Bounding H² instead of H: an Ising–XXZ model on a star with four arms

Each site has a spin ½ with Pauli matrices X, Y, Z, and a string is a product of these. Enclose the lowest eigenvalue E₀ of
  (a) H = −Z₁Z₂ − Z₁Z₃ − Z₁Z₄ − Z₁Z₅ + 4X₁X₂ + 4Y₁Y₂
  (b) H = 3Z₁Z₂ + 3Z₁Z₃ + 3Z₁Z₄ + 3Z₁Z₅ + 2X₁X₄ + 2Y₁Y₄

Bounds are rounded outwards (lower ones down, upper ones up). Percentages come from the rounded numbers as printed.

(a) A sum Σ aP of mutually anticommuting strings squares to Σ a², so it is at least −√(Σ a²). Splitting the terms into such groups,
  4X₁X₂ − Z₁Z₃ ≥ −√(16 + 1) = −√17
  4Y₁Y₂ − Z₁Z₄ ≥ −√(16 + 1) = −√17
  −Z₁Z₂ − Z₁Z₅ ≥ −2 (term by term)
and E₀ ≥ −2 − 2√17 ≥ −10.2463.

In H², only commuting pairs leave cross terms:
  2(−Z₁Z₂)(−Z₁Z₃) = 2Z₂Z₃
  2(−Z₁Z₂)(−Z₁Z₄) = 2Z₂Z₄
  2(−Z₁Z₂)(−Z₁Z₅) = 2Z₂Z₅
  2(−Z₁Z₂)(4X₁X₂) = 8Y₁Y₂
  2(−Z₁Z₂)(4Y₁Y₂) = 8X₁X₂
  2(−Z₁Z₃)(−Z₁Z₄) = 2Z₃Z₄
  2(−Z₁Z₃)(−Z₁Z₅) = 2Z₃Z₅
  2(−Z₁Z₄)(−Z₁Z₅) = 2Z₄Z₅
  2(4X₁X₂)(4Y₁Y₂) = −32Z₁Z₂
So H² = 36 + 2Z₂Z₃ + 2Z₂Z₄ + 2Z₂Z₅ + 8Y₁Y₂ + 8X₁X₂ + 2Z₃Z₄ + 2Z₃Z₅ + 2Z₄Z₅ − 32Z₁Z₂. Shifting H cancels Z₁Z₂: (H − 16)² = 292 + 2Z₂Z₃ + 2Z₂Z₄ + 2Z₂Z₅ − 120Y₁Y₂ − 120X₁X₂ + 2Z₃Z₄ + 2Z₃Z₅ + 32Z₁Z₃ + 2Z₄Z₅ + 32Z₁Z₄ + 32Z₁Z₅.

Grouping again,
  −120X₁X₂ + 32Z₁Z₃ ≤ √(14400 + 1024) = 8√241
  −120Y₁Y₂ + 32Z₁Z₄ ≤ √(14400 + 1024) = 8√241
  2Z₂Z₃ + 2Z₂Z₄ + 2Z₃Z₄ + 32Z₁Z₅ + 2Z₂Z₅ + 2Z₃Z₅ + 2Z₄Z₅ ≤ 44 (term by term)
Thus (H − 16)² ≤ 336 + 16√241 and E₀ ≥ −8.1741.

For an upper bound, take these blocks side by side (unnormalized, with Z = 1 on ↑):
  3|↑↓↑⟩ − 2|↓↑↑⟩ on sites 1, 2 and 3, with ⟨Z₁⟩ = ⟨Z₁Z₃⟩ = 5/13, ⟨X₁X₂⟩ = ⟨Y₁Y₂⟩ = −12/13, ⟨Z₁Z₂⟩ = −1
  |↑⟩ on site 4, with ⟨Z₄⟩ = 1
  |↑⟩ on site 5, with ⟨Z₅⟩ = 1
A term's mean is the product of its parts' means in the blocks. This gives ⟨H⟩ = 1 − 5/13 − 5/13 − 5/13 + 4·(−12/13) + 4·(−12/13) = −98/13 ≤ −7.5384.

Hence −8.1741 ≤ E₀ ≤ −7.5384, a gap of 8.4% of the trial energy's depth below the spectrum's mean (at 0). Numerically (uncertified) E₀ ≈ −7.5440, so the lower bound has over 99% of the slack.

(b) Grouping the terms,
  3Z₁Z₃ + 2X₁X₄ ≥ −√(9 + 4) = −√13
  2Y₁Y₄ + 3Z₁Z₅ ≥ −√(4 + 9) = −√13
  3Z₁Z₂ + 3Z₁Z₄ ≥ −6 (term by term)
and E₀ ≥ −6 − 2√13 ≥ −13.2112.

The cross terms are
  2(3Z₁Z₂)(3Z₁Z₃) = 18Z₂Z₃
  2(3Z₁Z₂)(3Z₁Z₄) = 18Z₂Z₄
  2(3Z₁Z₂)(3Z₁Z₅) = 18Z₂Z₅
  2(3Z₁Z₃)(3Z₁Z₄) = 18Z₃Z₄
  2(3Z₁Z₃)(3Z₁Z₅) = 18Z₃Z₅
  2(3Z₁Z₄)(3Z₁Z₅) = 18Z₄Z₅
  2(3Z₁Z₄)(2X₁X₄) = −12Y₁Y₄
  2(3Z₁Z₄)(2Y₁Y₄) = −12X₁X₄
  2(2X₁X₄)(2Y₁Y₄) = −8Z₁Z₄
So H² = 44 + 18Z₂Z₃ + 18Z₂Z₄ + 18Z₂Z₅ + 18Z₃Z₄ + 18Z₃Z₅ + 18Z₄Z₅ − 12Y₁Y₄ − 12X₁X₄ − 8Z₁Z₄.

Grouping again,
  −12X₁X₄ + 18Z₂Z₄ ≤ √(144 + 324) = 6√13
  18Z₃Z₄ − 12Y₁Y₄ ≤ √(324 + 144) = 6√13
  18Z₂Z₃ − 8Z₁Z₄ + 18Z₂Z₅ + 18Z₃Z₅ + 18Z₄Z₅ ≤ 80 (term by term)
Thus H² ≤ 124 + 12√13 and E₀ ≥ −12.9332.

For an upper bound, take these blocks side by side:
  |↑↑↓⟩ − 5|↓↑↑⟩ on sites 1, 3 and 4, with ⟨Z₁⟩ = ⟨Z₁Z₃⟩ = −12/13, ⟨X₁X₄⟩ = ⟨Y₁Y₄⟩ = −5/13, ⟨Z₁Z₄⟩ = −1
  |↑⟩ on site 2, with ⟨Z₂⟩ = 1
  |↑⟩ on site 5, with ⟨Z₅⟩ = 1
This gives ⟨H⟩ = 3·(−12/13) + 3·(−12/13) + 3·(−1) + 3·(−12/13) + 2·(−5/13) + 2·(−5/13) = −167/13 ≤ −12.8461.

Hence −12.9332 ≤ E₀ ≤ −12.8461, a gap of 0.68% of the trial energy's depth below the spectrum's mean (at 0). Numerically E₀ ≈ −12.8489, so the lower bound has 97% of the slack.